Sturmian bounds for HeH₅⁶⁺ as a piece of the simple cubic lattice

Nuclei 1–6, of charges 2, 1, 1, 1, 1, 1, are fixed at (0,0,0), (0,1,0), (1,0,0), (1,0,1), (1,1,1) and (2,1,1). An electron in ℝ³, at distances r₁, …, r₆ from them, has H = −½Δ − 2/r₁ − 1/r₂ − … − 1/r₆ in atomic units. We enclose its ground energy E.

Bounds are rounded outwards (lower ones down, upper ones up), and the ratios Mv/v up for E's lower bound and down for its upper one. Gaps and percentages of −E come from the printed bounds.

The point group is C₁, and no two sites are equivalent. The table gives the distances Rᵢⱼ, the potential of the other charges Zⱼ, and ⟨H⟩ (rounded up) in each nucleus's own 1s orbital. Distances, overlaps and matrices are shown rounded, but used unrounded.
site | to 1 | to 2 | to 3 | to 4 | to 5 | to 6 | Σ Zⱼ/Rᵢⱼ | 1s energy
1 | 0 | 1 | 1 | 1.41 | 1.73 | 2.45 | 3.69 | −5.57
2 | 1 | 0 | 1.41 | 1.73 | 1.41 | 2.24 | 4.44 | −4.12
3 | 1 | 1.41 | 0 | 1 | 1.41 | 1.73 | 4.99 | −4.42
4 | 1.41 | 1.73 | 1 | 0 | 1 | 1.41 | 4.70 | −4.30
5 | 1.73 | 1.41 | 1.41 | 1 | 0 | 1 | 4.57 | −4.22
6 | 2.45 | 2.24 | 1.73 | 1.41 | 1 | 0 | 3.55 | −3.58
Site 1 gives E ≤ −5.57, and merging all 7 units of charge gives E ≥ −24.5.

In the inner product of −½Δ + k²/2, k/rᵢ = Σₙ Pᵢₙ/n, where Pᵢₙ projects on the n² Sturmians of shell n about site i (hydrogen orbitals, all with exponent k). So H ≥ −k²/2 exactly when K = Σ ZᵢPᵢₙ/n is at most k (Birman–Schwinger). Past shell N, replacing 1/n by 1/(N+1) raises K and gives a lower bound on E, while replacing it by 0 gives an upper bound. As Σₙ Pᵢₙ = 1, either leaves a finite matrix.

For N = 1, K ≤ 3.5 + ½Σ ZᵢPᵢ₁, and that sum's nonzero eigenvalues are those of Mᵢⱼ = S(Rᵢⱼ)Zⱼ, with the overlap S(R) = (1+kR)e^(−kR). For a positive v, the top one lies between the least and greatest (Mv)ᵢ/vᵢ (Collatz–Wielandt). At k = 4.6, S(1) = 0.056, S(1.41) = 0.011, S(1.73) = 0.0031 and the rest are under 0.0005. Here are M and a v:
M | 1 | 2 | 3 | 4 | 5 | 6 | v | Mv/v
1 | 2 | 0.056 | 0.056 | 0.011 | 0.003 | <0.001 | 1 | 2.128
2 | 0.113 | 1 | 0.011 | 0.003 | 0.011 | <0.001 | 1 | 1.139
3 | 0.113 | 0.011 | 1 | 0.056 | 0.011 | 0.003 | 1 | 1.195
4 | 0.022 | 0.003 | 0.056 | 1 | 0.056 | 0.011 | 1 | 1.150
5 | 0.006 | 0.011 | 0.011 | 0.056 | 1 | 0.056 | 1 | 1.142
6 | <0.001 | <0.001 | 0.003 | 0.011 | 0.056 | 1 | 1 | 1.072
So K ≤ 3.5 + 2.128/2 ≤ 4.6, and E ≥ −10.58.
For the upper bound, K ≥ Σ ZᵢPᵢ₁. At k = 2.4, S(1) = 0.308, S(1.41) = 0.148, S(1.73) = 0.081, S(2.24) = 0.030 and S(2.45) = 0.019. Here are M and a v:
M | 1 | 2 | 3 | 4 | 5 | 6 | v | Mv/v
1 | 2 | 0.308 | 0.308 | 0.148 | 0.081 | 0.019 | 10 | 2.424
2 | 0.617 | 1 | 0.148 | 0.081 | 0.148 | 0.030 | 5 | 2.569
3 | 0.617 | 0.148 | 1 | 0.308 | 0.148 | 0.081 | 6 | 2.443
4 | 0.295 | 0.081 | 0.308 | 1 | 0.308 | 0.148 | 4 | 2.569
5 | 0.161 | 0.148 | 0.148 | 0.308 | 1 | 0.308 | 3 | 2.593
6 | 0.038 | 0.030 | 0.081 | 0.148 | 0.308 | 1 | 1 | 3.533
So K reaches 2.424 ≥ 2.4, and E ≤ −2.88.

More shells, with k tuned, give these bounds in interval arithmetic.
N | functions | tail 7/(N+1) | lower | upper | gap/(−E) | time
1 | 6 | 7/2 | −10.2 | −2.9 | 122% | 50 ms
2 | 30 | 7/3 | −7.11 | −4.38 | 46% | 30 ms
3 | 84 | 7/4 | −6.34 | −5.35 | 17% | 50 ms
4 | 180 | 7/5 | −6.14 | −5.73 | 6.9% | 80 ms
6 | 546 | 1 | −6.05 | −5.93 | 2.0% | 0.5 s
8 | 1224 | 7/9 | −6.024 | −5.975 | 0.82% | 1.8 s
9 | 1710 | 7/10 | −6.019 | −5.984 | 0.58% | 5.3 s
From N = 6 to 9 the gap falls like N^−3.0. The upper bound passes site 1's −5.57 by N = 4. An uncertified Ritz calculation in 303 Gaussians gives −6.006.

A cut only misprices the weight beyond it. Here, uncertified, are the N = 9 trial state's weights ⟨Pᵢₙ⟩ in percent, the Gaussians' ⟨1/rᵢ⟩ = −∂E/∂Zᵢ, and the same derivative of the N = 2 lower bound.
site | n=1 | 2 | 3 | 4 | 5 | 6 | n>6 | ⟨1/rᵢ⟩ | at N=2
1 | 53.3 | 30.2 | 12.5 | 2.8 | 0.6 | 0.2 | 0.4 | 1.71 | 3.16
2 | 12.4 | 34.6 | 36.8 | 10.7 | 2.3 | 0.9 | 2.3 | 1.03 | 1.32
3 | 22.3 | 41.5 | 26.8 | 4.6 | 2.0 | 0.8 | 2.0 | 1.22 | 1.36
4 | 11.0 | 27.9 | 33.6 | 17.3 | 4.3 | 2.1 | 3.8 | 0.947 | 1.17
5 | 6.1 | 18.5 | 31.4 | 25.7 | 8.8 | 3.3 | 6.2 | 0.791 | 1.13
6 | 0.7 | 4.4 | 14.7 | 25.8 | 24.9 | 13.4 | 16.1 | 0.524 | 1.10
So ⟨−½Δ⟩ ≈ −6.006 + 2×1.71 + 1.03 + 1.22 + 0.947 + 0.791 + 0.524 ≈ 1.9. Cutting only some sites from 6 shells to 2 drops the lower bound from −6.045 to −6.347 for {6} (5.0% of −E), −6.205 for {5} (2.7%), −6.149 for {4} (1.7%), −6.102 for {2} (0.95%), −6.089 for {3} (0.74%) and −6.069 for {1} (0.40%).

Taking one nucleus away, with the others fixed, releases its repulsion less the rise in E:
removed | N | new E | repulsion lost | net energy released
1 | 8 | [−3.9162, −3.9084] | [7.385, 7.386] | [5.274, 5.319]
2 | 8 | [−5.078, −5.038] | [4.438, 4.439] | [3.457, 3.533]
3 | 8 | [−4.925, −4.874] | [4.991, 4.992] | [3.846, 3.933]
4 | 8 | [−5.168, −5.115] | [4.698, 4.699] | [3.794, 3.883]
5 | 8 | [−5.297, −5.248] | [4.568, 4.569] | [3.797, 3.882]
6 | 8 | [−5.515, −5.483] | [3.548, 3.549] | [3.012, 3.080]
Losing nucleus 1 provably releases most among these.